Grand potential of free fermions on the body-centred cubic lattice with second neighbours at T = 1/2

The infinite body-centred cubic lattice with second neighbours has a site at each integer (r₁,r₂,r₃). Sites that differ by (1,0,0), (0,1,0), (0,0,1) or (1,1,1) share a bond of type 1, and those that differ by (1,1,0), (1,0,1) or (0,1,1) share a bond of type 2. Spinless fermions hop with the one-particle matrix h, whose elements are −1 on type 1 and −2 on type 2, with site energies 1 measured from the chemical potential. With Boltzmann's constant 1, bound W = 1/2 − T ln 2 − Ω, where Ω is the grand potential per site.

Bounds are rounded outwards (lower ones down, upper ones up), and the gaps between them come from the printed numbers.

Over h's eigenvalues ε, Ω = ⟨ε⟩/2 − T⟨ln 2cosh(ε/2T)⟩. So W is the mean of g(x) = (1/2) ln cosh(√x) over the spectrum of x = h². As a sum of T ln(1 + x/ν²) over Matsubara frequencies ν, g has derivatives of alternating sign. The largest absolute row sum of h is 21, so x ≤ 441.

Summing the squares in a row of hᵏ gives the diagonal of h²ᵏ.
h²: 6×2² + 9×1² = 33; h⁴: 33² + 20×10² + 30×4² + 8×1² = 3577; h⁶: 6×210² + 8×138² + 8×81² + 24×57² + 47² + 24×36² + 12×30² + 24×27² + 30×12² + 6×8² + 24×6² + 8×1² = 614601.

For k = 0, 1, …, the moments mₖ = ⟨xᵏ⟩ begin 1, 33, 3577, 614601, 134229033, 33590100553, 9118276417009. The means of (441 − x)xᵏ begin 408, 10976, 962856, 136810008, 25604903000, 5694957926864.

A Gauss, Radau or Lobatto rule replaces the spectrum by a few weighted nodes with the same moments up to order K, fixing none, one or both ends of x's range as nodes. The others are the roots of a polynomial that is orthogonal under the weight which vanishes at those ends. The rule integrates a Hermite interpolant of g, whose remainder has one sign, so rules with a node at 0 give lower bounds and the others upper bounds.
K = 1: Lobatto gives (136/147) g(0) + (11/147) g(441), so W ≥ 0.759.
   Gauss gives g(33), so W ≤ 2.526.
K = 2: Radau gives 0.6956 g(0) + 0.3044 g(3577/33), so W ≥ 1.479.
   Radau gives 0.9853 g(1372/51) + 0.01473 g(441) ≈ 2.214 + 0.150, so W ≤ 2.364.
K = 3: Lobatto gives 0.64145 g(0) + 0.35417 g(87.72) + 0.0043783 g(441) ≈ 0 + 1.536 + 0.044, so W ≥ 1.580.
   Gauss, from the roots of 311x² − 62070x + 935863, gives 0.9006 g(16.43) + 0.099386 g(183.15) ≈ 1.5133 + 0.6381, so W ≤ 2.152.
K = 4: Radau, from the roots of x² − 298.0044x + 13677.60, gives 0.5425 g(0) + 0.41917 g(56.676) + 0.03830 g(241.3) ≈ 0 + 1.4326 + 0.2842, so W ≥ 1.716.
   Radau, from the roots of x² − 166.13x + 2109.4, gives 0.8651 g(13.85) + 0.1332 g(152.3) + 0.001654 g(441) ≈ 1.310 + 0.776 + 0.017, so W ≤ 2.103.

Gaps are relative to the last row's midpoint, W ≈ 1.91, and some odd K are skipped.
K | W ≥ | W ≤ | gap/W
5 | 1.751 | 2.031 | 15%
6 | 1.811 | 2.013 | 11%
7 | 1.827 | 1.981 | 8.1%
8 | 1.854 | 1.971 | 6.1%
10 | 1.876 | 1.947 | 3.7%
12 | 1.889 | 1.933 | 2.3%
14 | 1.896 | 1.925 | 1.5%
These rules and 14 exact moments took 0.2 s. The high-temperature series begins 33/4 − 3577/24 + 68289/10 − 253543729/560 ≈ −446069, with growing terms. Over a range of T, K = 8 gives:
T | W ≥ | W ≤
2 | 1.2815 | 1.2840
1 | 1.641 | 1.678
1/2 | 1.854 | 1.971
1/4 | 1.962 | 2.141
1/8 | 2.016 | 2.228

Now reverse the hopping's sign on the (1,0,0) and (0,0,1) bonds.
h²: 6×2² + 9×1² = 33; h⁴: 33² + 4×10² + 4×8² + 16×6² + 30×4² + 8×1² = 2809; h⁶: 4×186² + 145² + 2×114² + 8×90² + 4×66² + 8×39² + 12×36² + 24×33² + 8×27² + 16×21² + 42×12² + 6×8² + 32×6² + 8×1² = 341961.
The moments become 1, 33, 2809, 341961, 49621545, 7956172873, …, first differing at m₂. With the same K for both models, it takes K = 8 to prove that this lowers Ω, by W ≥ 1.995 against the old bound, W ≤ 1.971.